Delsarte–Yudin and Cohn–Woo three-point bounds for 89 particles on the sphere S⁸ with the Riesz repulsion 1/r²

N = 89 classical particles lie on the unit sphere in ℝ⁹, and r is the chord between two. The energy E sums 1/r² over all 3916 pairs, and E₀ is its minimum.

Bounds are rounded outwards (lower ones down, upper ones up) after allowing for numerical error, which can move even a round value. The percentages that pairs and triples leave or close come from the printed bounds.

With t = x·y = 1 − r²/2, a pair has f(t) = 1/(2 − 2t). The zonal polynomials of S⁸ are P₁ = t, P₂ = (9t² − 1)/8, P₃ = (11t³ − 3t)/8, P₄ = (143t⁴ − 66t² + 3)/80, P₅ = (39t⁵ − 26t³ + 3t)/16, … By the addition theorem, each structure factor S_k = 1 + (2/89) Σ_pairs P_k(t) is a sum of squares. For h = Σ c_k P_k,
E = 3960.5 c₀ − 44.5 h(1) + Σ_pairs (f − h) + 44.5 Σ_(k≥1) c_k S_k,
so E₀ ≥ 3960.5 c₀ − 44.5 h(1) if h ≤ f and c₁, c₂, … ≥ 0.

Where should h touch f? The uniform moments are ⟨t^j⟩ = 0, 1/9, 0, 1/33, 0, … If S₁ to S_m vanished, a particle's 88 partners would have Σ t^j = 89⟨t^j⟩ − 1 = −1, 80/9, −1, 56/33, −1, … up to j = m. Rule m, the Gauss or Radau quadrature for these sums, puts w partners at each root t of a polynomial. As f's derivatives are nonnegative, its Hermite interpolant there is an h ≤ f. Each has c_k ≥ 0, and proves E₀ ≥ 44.5 Σ w f. The last column is the rule's own 1 + Σ w P_(m+1)(t), which no real configuration can make negative. All entries are calculated from the unrounded t and w.
m | polynomial | t (w) | f(t) | lower bound | S_(m+1)
1 | 88t + 1 | −0.011 (88) | 0.4944 | 1935 | −10
2 | (t + 1)(783t − 71) | −1 (8.23), 0.091 (79.77) | 0.2500, 0.5499 | 2043.3 | −9.9
3 | 711t² + 72t − 71 | −0.371 (38.6), 0.269 (49.4) | 0.3648, 0.6844 | 2131.0 | −1.3
4 | (t + 1)(781t² + 2t − 71) | −1 (0.98), −0.303 (43.36), 0.300 (43.66) | 0.2500, 0.3838, 0.7145 | 2139.65 | 0.045
At m = 5, 385t³ + 396t² − 33t − 36 has a root outside (−1, 1). Rule 4 has S₆ = 3.5, S₇ = 0.0071, S₈ = 1.2, S₉ = 0.030, S₁₀ = 2.3, and nothing negative up to k = 18, so by duality those degrees add nothing.

For an explicit h of degree 4, round the nodes to −1, −0.3, −0.3, 0.3, 0.3 (doubled where h is tangent). Calculated unrounded and shown to 5 decimals, f's divided differences are
order 0: 0.25, 0.38462, 0.38462, 0.71429, 0.71429
order 1: 0.19231, 0.29586, 0.54945, 1.02041
order 2: 0.14793, 0.42265, 0.78493
order 3: 0.21133, 0.60379
order 4: 0.3019
h = 0.25 + 0.19231(t + 1) + 0.14793(t + 1)(t + 0.3) + 0.21133(t + 1)(t + 0.3)² + 0.3019(t + 1)(t + 0.3)²(t − 0.3)
= 0.49755 + 0.49511t + 0.54945t² + 0.60379t³ + 0.3019t⁴
= 0.56775 + 0.65978 P₁ + 0.61226 P₂ + 0.43912 P₃ + 0.16889 P₄.
Here f − h = (t + 1)(t + 0.3)²(t − 0.3)² f⁽⁵⁾(ξ)/120 ≥ 0, h(1) = 2.4478 and E₀ ≥ 2139.6.

Could real particles follow rule 4? Call its shells A, B, C. The polynomials ℓ_a = Σ ℓ_ak P_k that are 1 on shell a and 0 on the others are 0.0223 + 0.0028 P₁ + 0.9805 P₂, 0.4498 − 1.6644 P₁ − 2.1142 P₂, 0.5279 + 1.6616 P₁ + 1.1337 P₂. Sums of their products would be uniform averages, so a pair in shell c, at t, would carry 89 Σ ℓ_ak ℓ_bk P_k(t)/n_k − ℓ_a(1)δ_bc − ℓ_b(1)δ_ac triangles with the other sides a and b, where n_k = 1, 9, 44 counts harmonics. The table uses the unrounded t and ℓ, and takes each triangle on one of its sides.
ab on c | Gram determinant | count
AA on A | −4 | −0.022
AB on A | −1.697 | 0.074
AC on A | −0.49 | −0.074
BB on A | −0.367 | −0.344
BC on A | −7×10⁻⁶ | 43.633
CC on A | −0.361 | 0.1
BB on B | 0.669 | 16.174
BC on B | 0.782 | 26.197
CC on B | 0.673 | 16.478
CC on C | 0.784 | 26.29
The count is negative for AA on A, AC on A and BB on A. The count is positive, although a negative determinant forbids the triangle, for AB on A, BC on A and CC on A.

For three distinct particles x, y, z let u = x·y, v = x·z, p = y·z − uv and q = (1 − u²)(1 − v²). The zonal polynomials of the azimuths about x become Q₀ = 1, Q₁ = p, Q₂ = (8p² − q)/7, Q₃ = (10p³ − 3pq)/7, Q₄ = (40p⁴ − 20p²q + q²)/21, Q₅ = (56p⁵ − 40p³q + 5pq²)/21, … Averaged over triples, M_k[i, j] = 87⟨u^i v^j Q_k⟩ + ⟨u^(i+j) (1 − u²)^k⟩ is positive semidefinite, by the same addition theorem, and the Gram determinant requires q ≥ p². A semidefinite program adds this up to total degree D, and interval arithmetic verifies its bound.
D | moments | nearest shells t (w) with w > 0.06, uncertified | lower bound | seconds
8 | 40 | −1 (1), −0.3 (43.4), 0.3 (43.7) | 2139.68 | 0.4
10 | 66 | −1 (0.9), −0.31 (36), −0.28 (7.4), 0.3 (43.6) | 2139.72 | 1.5
12 | 101 | −1 (1), −0.56 (0.2), −0.3 (43.2), 0.11 (0.1), 0.3 (43.5) | 2139.75 | 5.2
14 | 146 | …, −0.58 (0.1), −0.3 (43.2), −0.14 (0.1), 0.13 (0.2), 0.3 (43.4) | 2139.76 | 8.1
16 | 203 | …, −0.44 (0.1), −0.3 (43.2), 0.15 (0.1), 0.24 (0.3), 0.3 (43.2) | no gain | 8.7

The best of 1000 numerical descents has, numerically, 9 kinds of site, with t from −1 to 0.395. Its verified energy gives 2139.76 ≤ E₀ ≤ 2142.14. Random positions average 2284.3, so the correlation energy (the amount that the upper bound saves) is 142.2. Pairs alone leave 1.8% of the correlation energy. Triples close 1.2% of that at D = 8, 2.8% at D = 10, 4.0% at D = 12, 4.4% at D = 14 and 4.4% at D = 16, leaving 1.7%.

At D = 12 the gain over pairs (uncertified) falls to 25% without M₁, 45% without M₂ and 25% without M₃. It stays above 95% without any one of q ≥ p², M₀, M₄ and M₅. These tests don't cover the other constraints. At D = 16, S₁ to S₆ are 0, 0, 0, 0.0071, 0.048, 3.5 in the relaxed optimum (where 0 means under 10⁻⁴) and 9.3×10⁻⁷, 0.00085, 0.0044, 0.14, 0.040, 3.3 in the trial. On the trial, the certificate's slack comes from penalized triangles (40%), M₃ (27%), M₂ (24%), M₄ (7%) and smaller terms (2%). No pair's slack can exceed the gap, so interval bounds on it show that a ground state has every r ≥ 0.31.